¹³⁶Sn in the f7/2–p3/2–p1/2–h9/2–f5/2 shell model with a contact force

¹³⁶Sn is modelled as four neutrons outside an inert ¹³²Sn core, in the finite basis of the orbits 1f7/2, 2p3/2, 2p1/2, 0h9/2 and 1f5/2 at ε = 0, 0.9, 1.4, 1.6 and 2 MeV. They interact only through the contact force −C b³ δ(r₁ − r₂), for oscillator orbitals of length b, with C = 80 MeV. Bound the ground-state energy E, the lowest of 2,529 levels.

Bounds are rounded outwards (lower ones down, upper ones up). Gaps come from the printed numbers, and each set of other percentages is rounded to sum to 100%, counting any unlisted rest.

Some diagonal elements of the interaction V, in MeV:
f7/2–f7/2, J = 0, 2, 4, 6: −2.76, −0.66, −0.32, −0.16
f7/2–p3/2, J = 2…5: −0.88, 0, −0.27, 0
f7/2–p1/2, J = 3, 4: 0, −0.38
p3/2–p3/2, J = 0, 2: −2.32, −0.46
p3/2–p1/2, J = 1, 2: 0, −0.93
p1/2–p1/2, J = 0: −1.16
Between J = 0 pairs in f7/2, p3/2, p1/2, h9/2, f5/2, V ≈ [−2.76, −1.21, −0.86, −1.52, −2.39; −1.21, −2.32, −1.64, −0.91, −1.05; −0.86, −1.64, −1.16, −0.64, −0.74; −1.52, −0.91, −0.64, −3.16, −1.31; −2.39, −1.05, −0.74, −1.31, −2.07].

Average over all determinants of (f7/2)⁴. Pair counts times means of the unrounded V are 6·(−0.3947) for f7/2–f7/2. With Σε = 0, this centroid gives E ≤ −2.36.

H is the sum over 6 pairs of V + (ε₁ + ε₂)/3, whose lowest eigenvalues are at least −6.775 (J = 0), −2.242 (J = 2), −1.523 (J = 0) and −1.200 (J = 4). So E ≥ 6·(−6.775) ≥ −40.65. By Yang's bound one pair state holds at most 4·28/(2·30) = 28/15 pairs, so filling the multiplets gives E ≥ (28/15)·(−6.775) + (62/15)·(−2.242) ≥ −21.92.

Minimizing ⟨H⟩ over two-body density matrices that obey necessary conditions gives a lower bound. Coupled to good angular momentum, the matrix has 241 entries. D, Q and G require ⟨O†O⟩ ≥ 0 for O = aa, a†a† and a†a, and T1 and T2 require ⟨O†O + OO†⟩ ≥ 0 for a†a†a† and a†a†a, in blocks labelled by the rank of O. Where a row's optimum clearly violates a block not yet imposed, one is named.
conditions | blocks, largest size | E ≥ | gap | violated eigenvalue | time
D | 9, 11 | −40.648 | 330% | G(1): −0.37 | 60 ms
DQ | 18, 11 | −40.648 | 330% | G(1): −0.37 | 0.1 s
DG | 19, 20 | −11.304 | 0.42% | T2(3/2): −0.0099 | 0.3 s
DQG | 28, 20 | −11.304 | 0.42% | T2(3/2): −0.0099 | 0.4 s
+T1 | 40, 65 | −11.304 | 0.42% | T2(3/2): −0.0099 | 4 s
+T2 | 53, 204 | −11.270 | 0.034% | – | 68 s
From above, Hartree–Fock (0.2 s) gives −3.559, seniority 0 (14 states, 20 ms) gives −11.266 and diagonalization (2,529 states, 90 ms) gives −11.267. So −11.270 ≤ E ≤ −11.267 MeV, with the lower bound from the +T2 row, whose own certificate isn't printed. Gaps to that upper bound are shares of 8.907 MeV, the trial state's gain below the centroid.

In the trial state, the DQG certificate's squares make up its gap of 0.037 MeV (D 88%, G 12%). Of its 10 G blocks, these matter most. Listed, from unrounded values, are the lowest eigenvalue at the DQ optimum, the MeV lost if the block is dropped, its squares' value in the trial state, and the main transitions in its leading square.
block | eigenvalue | loss | value | transitions
(1) | −0.37 | 2.4 | <0.001 | 25% h9/2→h9/2, 24% f5/2→f7/2, 12% f5/2→f5/2
(3) | −0.37 | 0.68 | 0.001 | 25% h9/2→h9/2, 11% f5/2→f5/2, 10% h9/2→f5/2
(5) | −0.37 | 0.34 | <0.001 | 53% h9/2→h9/2, 13% h9/2→f5/2, 11% f7/2→f7/2

The orbits' occupations (uncertified), and the number of pairs in the fullest J = 0 state, with I the total spin:
optimum | f7/2 | p3/2 | p1/2 | h9/2 | f5/2 | pairs | ⟨I²⟩
DQ | 1.49 | 0.66 | 0.30 | 0.77 | 0.78 | 6.00 | −104.0
DQG | 2.04 | 0.61 | 0.24 | 0.55 | 0.56 | 1.82 | 0.0
+T1 | 2.04 | 0.61 | 0.24 | 0.55 | 0.56 | 1.82 | 0.0
+T2 | 2.02 | 0.62 | 0.24 | 0.56 | 0.56 | 1.82 | 0.0
Hartree–Fock | 3.75 | 0.19 | 0.01 | <0.001 | 0.04 | 0.44 | 13.2
seniority 0 | 2.01 | 0.62 | 0.24 | 0.56 | 0.56 | 1.82 | 0
diagonalization | 2.01 | 0.62 | 0.24 | 0.56 | 0.56 | 1.82 | 0

The lowest level of each of these spins, with the same H, has these two lower bounds and upper bound:
I | DQG | +T2 | E ≤
0 | −11.31 | −11.27 | −11.26
2 | −11.20 | −11.06 | −6.89
4 | −10.90 | −10.48 | −5.99
6 | −10.32 | −9.49 | −5.63
8 | −9.20 | −7.98 | −4.59
10 | −7.35 | −5.84 | −0.99
Above the I = 0 level, I = 2 lies at 0.20 to 4.38, I = 4 lies at 0.78 to 5.28 and I = 6 lies at 1.77 to 5.64 MeV, and I = 8 and 10 lie above it too.